Lowest energy at 3 flux quanta per cell in a rectangular lattice with plane group p2mm

A spinless charge in the infinite plane has H = (−i∇ − A)² + V, with

V = −0.1 C₁ + 0.1 C₂
C₁ = cos y
C₂ = cos x cos y

The coordinates are the phases bᵢ·r of the cell's reciprocal basis, so ∇² = ∂x² + 2∂y², with energies in units of ħ²b₁²/2m. Reciprocal vectors G = (h, j) have integer entries, and |G|² = h² + 2j². Lengths are in units of 1/b₁. The field B = curl A is uniform, and B times the cell's area is 2π × 3. Bound the bottom E₀ of the spectrum.

Bounds are rounded outwards (lower ones down, upper ones up) unless marked ≈, and the factors exp(−X/2) and √(1 − exp(−X)) below are rounded up. Percentages come from the printed numbers.

The cell's area is 4π²/√2, so B ≈ 0.6752372, and without V the Landau levels are (2n + 1)B. Term by term, V ≥ v = −(0.1×1 + 0.1×1) = −0.2. Hence E₀ ≥ B + v ≥ 0.4752. By the diamagnetic inequality, E₀ is also at least its value with no field, which plane waves put above −0.0034. To mix the two, let K = (−i∇ − A)² ≥ B and write H = 0.9K + (0.1K + V). The bracket is at least the bottom of −0.1∇² + V, which plane waves put above −0.0362. So E₀ ≥ 0.9B − 0.0362 ≥ 0.5715, better than either.

Let P project on the lowest Landau level. It turns a wave exp(iG·r) into exp(−X/2) times a unitary, with X = |G|²/2B. These are the waves of V and V²:

wave | G² | sum of coefficients' sizes ≤ | X | exp(−X/2) ≤
C₁ | 2 | 1 | 1.481 | 0.477
C₂ | 3 | 1 | 2.22 | 0.330
C₃ = cos x | 1 | 1 | 0.740 | 0.691
C₄ = cos 2x | 4 | 1 | 2.96 | 0.228
C₅ = cos 2y | 8 | 1 | 5.92 | 0.052
C₆ = cos x cos 2y | 9 | 1 | 6.66 | 0.036
C₇ = cos 2x cos 2y | 12 | 1 | 8.89 | 0.012

So ‖PVP‖ ≤ 0.1×0.477 + 0.1×0.33 = 0.0807. Each wave leaks out of the level with amplitude √(1 − exp(−X)), so the squared coupling to higher levels is at most (0.1×0.879 + 0.1×0.945)² ≤ 0.0333. It's also at most ‖PV²P‖, and
V² = 0.0075 − 0.01 C₃ + 0.0025 C₄ + 0.0075 C₅ − 0.01 C₆ + 0.0025 C₇
makes that at most 0.0075 + 0.01×0.691 + 0.0025×0.228 + 0.0075×0.052 + 0.01×0.036 + 0.0025×0.012 ≤ 0.0158. The two blocks of H are at least B − 0.0807 ≥ 0.59453 and 3B + v ≥ 1.82571. The 2×2 matrix with that diagonal and squared coupling 0.0158 gives E₀ ≥ 0.5818, the best so far. From above, the level's Gaussian state damps each wave by exp(−X). Centred at (1, 0)π, where C₁ ≈ 1.00 and C₂ ≈ −1.00, it gives E₀ ≤ 0.6417.

The unitaries for (1, 0) and (0, 1) commute up to exp(±2πi × 1/3), so they reduce to 3×3 clock and shift matrices, times phases exp(iθ₁) and exp(iθ₂). Now let P keep N levels. At each θ, Ritz's method gives an upper bound. Any E < (2N + 1)B + v is a lower one if no eigenvalue falls below it on subtracting [PV²P − (PVP)²]/[(2N + 1)B + v − E] (Schur). The best state's energy is stationary in θ, so a grid of half-spacing δ misses it by at most ½Σ|V(G)|(|h| + |j|)²δ² ≈ 0.250δ², an allowance that the lower bounds include.

N | (2N + 1)B + v | E₀ ≥ | E₀ ≤ | width/(B − E₀) | allowance for θ | time
1 | 1.83 | 0.6192 | 0.6252 | 11% | 9.4×10⁻⁵ | 0.6 s
2 | 3.18 | 0.6217 | 0.6240 | 4.3% | 1.0×10⁻⁵ | 0.7 s
4 | 5.88 | 0.62221 | 0.62251 | 0.57% | 1.0×10⁻⁵ | 0.5 s
8 | 11.28 | 0.622235 | 0.622248 | 0.025% | 1.0×10⁻⁵ | 0.8 s

So 0.622235 ≤ E₀ ≤ 0.622248, and the lattice lowers the energy by between 0.052989 and 0.053003. The lowest level's upper bound alone finds 94% of the proved 0.052989. At other fields:

flux quanta | B | E₀ | B − E₀
0 | 0 | [−0.0034, −0.0033] | [0.0033, 0.0034]
2 | 0.45016 | [0.4138, 0.4141] | [0.0360, 0.0364]
3 | 0.6752372 | [0.622235, 0.622248] | [0.052989, 0.053003]
6 | 1.35047 | [1.2575, 1.2578] | [0.0926, 0.0930]